Three polarized electrons on a sphere around a monopole

Three polarized electrons move on a continuous sphere of radius R = 1 bohr, pierced evenly by nine flux quanta (all Landau levels, no Zeeman term). In units of R and ħ²/mR², and with kinetic momenta π, H = Σ½πᵢ² + ΣV over three pairs, with V = 1/r along the chord r. E is the lowest level with L = 15/2.

Bounds are rounded outwards (lower ones down, upper ones up). Gaps come from the printed numbers.

Shells l = 9/2, 11/2, 13/2, 15/2, … have energies 2.25, 7.75, 14.25, 21.75, … This symmetry first occurs in the configuration (9/2)³, and has 1, 4, 4, 4, 2, 10, 5, … multiplets at kinetic energies 6.75, 12.25, 17.75, 18.75, 23.25, 24.25, 26.25, … So r ≤ 2 gives E ≥ 6.75 + 3 × 0.5 = 8.25.

In Legendre polynomials 1/r = ΣPₖ and r = 4/3 − (4/5)P₁ − (4/21)P₂ − (4/45)P₃ − (4/77)P₄ − … By exchange symmetry and angular momentum J, that state and the first of some other symmetries have these numbers of pairs.
pair | J | ⟨1/r⟩ = ⟨P₀⟩ + ⟨P₁⟩ + … | ⟨r⟩ | L = 15/2 | L = 13/2 | L = 11/2 | L = 7/2
(9/2)², antisymmetric | 2 | 1 − 87/121 + 43/121 − 161/1573 + 3/1573 + … = 1932/3553 | 1.84954 | 0 | 10/11 | 17/33 | 52/33
(9/2)², antisymmetric | 4 | 1 − 59/121 + 1/121 + 2429/20449 − 1051/20449 + … ≈ 0.592322 | 1.71384 | 57/143 | 27/143 | 170/143 | 60/143
(9/2)², antisymmetric | 6 | 1 − 15/121 − 32/121 + 1120/20449 + 984/20449 + … ≈ 0.704361 | 1.47580 | 21/11 | 17/22 | 56/165 | 1/165
(9/2)², antisymmetric | 8 | 1 + 45/121 − 12/121 − 2940/20449 − 1116/20449 + … ≈ 1.06345 | 1.07068 | 9/13 | 323/286 | 684/715 | 714/715
For L = 15/2, first order is 6.75 + 1 × (0.23610 + 1.34469 + 0.73623), so E ≤ 9.068. Bazley's V ≥ Π(ΠV⁻¹Π)⁻¹Π, with Π projecting on this configuration, puts 1/⟨r⟩ for ⟨1/r⟩, giving 6.75 + 1 × (0.23258 + 1.29360 + 0.64661) ≈ 8.923. The untouched levels start at 12.25, so E ≥ 8.922.

Projecting V + c on all products under a kinetic cut leaves the others above cut − 3c. For example 1/(V + 17.5) ≈ 0.0542 − 0.00253P₁ − 0.00225P₂ − 0.00203P₃ − … Against Rayleigh–Ritz there, relative to the Coulomb shift 2.29:
cut | multiplets | c | lower | upper | gap | time
17.75 | 5 | 2.9 | 9.029 | 9.046 | 0.74% | 10 ms
24.25 | 15 | 5 | 9.0375 | 9.0435 | 0.26% | 20 ms
34.75 | 50 | 8.5 | 9.0403 | 9.0423 | 0.087% | 0.10 s
45.75 | 104 | 12.2 | 9.0409 | 9.0421 | 0.052% | 0.22 s
61.75 | 219 | 17.5 | 9.04138 | 9.04193 | 0.024% | 2.2 s
At the last cut c = 0 would give 9.03894. Altogether 9.04138 ≤ E ≤ 9.04193. In the trial state's main configurations, the projected (and trial) state has weight 0.996 (0.996) in (9/2)³ and 0.004 (0.004) in (9/2)²(11/2), and its pairs average P₁ ≈ −0.078 (−0.078), P₂ ≈ −0.196 (−0.196) and P₃ ≈ 0.022 (0.022).

The same method encloses those other symmetries' lowest levels.
symmetry | first in | first order | lowest level | against E
L = 13/2 | (9/2)³ | 6.75 + 1 × (0.49433 + 0.11184 + 0.54428 + 1.20103) ≈ 9.101 | [9.0745, 9.0762] | 0.03257 to 0.03482 above
L = 11/2 | (9/2)³ | 6.75 + 1 × (0.28012 + 0.70416 + 0.23906 + 1.01734) ≈ 8.991 | [8.9657, 8.9673] | 0.07408 to 0.07623 below
L = 7/2 | (9/2)³ | 6.75 + 1 × (0.85684 + 0.24853 + 0.00427 + 1.06196) ≈ 8.922 | [8.8975, 8.8993] | 0.14208 to 0.14443 below